Gap of an XYZ ferromagnet at its factorizing field on the ruby lattice 3.4.6.4

Spins ½ sit on the ruby lattice 3.4.6.4 (each site has 2 hexagon bonds and 2 triangle bonds). H sums a term h over the bonds: P + 2Q, where P projects on |↑↑⟩ − 3|↓↓⟩ and Q on the singlet. Bound the least nonzero level Δ in the limit of large tori.

All bounds are rounded outwards (lower ones down, upper ones up). The percentage width comes from the printed bounds.

In Pauli matrices, h = 3/4 − (13/20)XX′ − (7/20)YY′ − (1/4)ZZ′ − (1/5)(Z + Z′). The two uniform products of |↑⟩ ± (√3/3)|↓⟩ have zero energy, and overlap by 1/2 per site.

Upper bounds. Call one ground state's spin 0 and the orthogonal spin 1. Then h gives 01 the energy 13/10 and 11 the energy 2/5, with amplitude −7/10 for 01 ↔ 10 and −√3/5 for 01 ↔ 11. Waves of a few flips become orthogonal to both ground states on large tori. One flip spread evenly over all sites costs 4 × 3/5 = 12/5. The normalized uniform waves of one flip, two on hexagon bonds and two on triangle bonds have the matrix [[12/5,−2√3/5,−2√3/5], [−2√3/5,41/5,0], [−2√3/5,0,34/5]], whose lowest level gives Δ ≤ 2.22. Bloch waves of all configurations within 1, 2, 3, 4 moves of one flip (18, 74, 329, 1552 per cell, 0.4 s) give 2.22, 2.16, 2.15, 2.14, and 91.0% of the best one's weight is on single flips.

Lower bounds come from H² ≥ γH. In H², products of disjoint bonds are ≥ 0, and adjacent ones obey {h,h′} ≥ −c(h + h′), with c set by the worse parity sector of three spins:
on ↓↑↑, ↑↓↑, ↑↑↓, ↓↓↓: h + h′ = [[11,−10,0,−3], [−10,20,−10,0], [0,−10,11,−3], [−3,0,−3,18]]/10, {h,h′} = [[20,−110,109,−57], [−110,200,−110,60], [109,−110,20,−57], [−57,60,−57,162]]/100, c = 89/110
Also h ≤ h² ≤ 2h. So each bond is left with γ = 1 − 6 × 89/110 ≈ −3.9, which proves nothing.

Knabe's argument squares the star of bonds at each site, which counts each adjacent pair once and each h² twice. The star of 4 has gap ≥ 0.643 (a root of 50x³ − 435x² + 856x − 384). Then each bond is left with γ = 0.643 + 0.643 − 2 ≈ −0.71, which proves nothing.
The triangles of bonds have gap 6/5. Square each instead, correct the count of h², and pay c for the adjacent pairs left over. Then the weakest bonds, the hexagon ones, are left with γ = 1 − 6 × 89/110 ≈ −3.9, which proves nothing.

A semidefinite program instead splits H² − γH, sharing out its nearby products and each P and Q among clusters so that every cluster's operator is ≥ 0:
clusters added | shapes so far | unknown weights | Δ ≥ | seconds
three connected sites | 4 | 12 | fails (≈ −1.9) | 0.03
a site with its neighbours and all their mutual bonds | 5 | 24 | 0.265 | 0.08
loops of 3, 4 and 6 sites | 7 | 36 | 0.602 | 0.2
all connected sets of 4 | 16 | 113 | 0.602 | 0.3
all connected sets of 5 | 42 | 484 | 0.740 | 0.8
Without the products of disjoint bonds, the last row would give 0.214.

So 0.740 ≤ Δ ≤ 2.14, a width of 65% of the upper bound.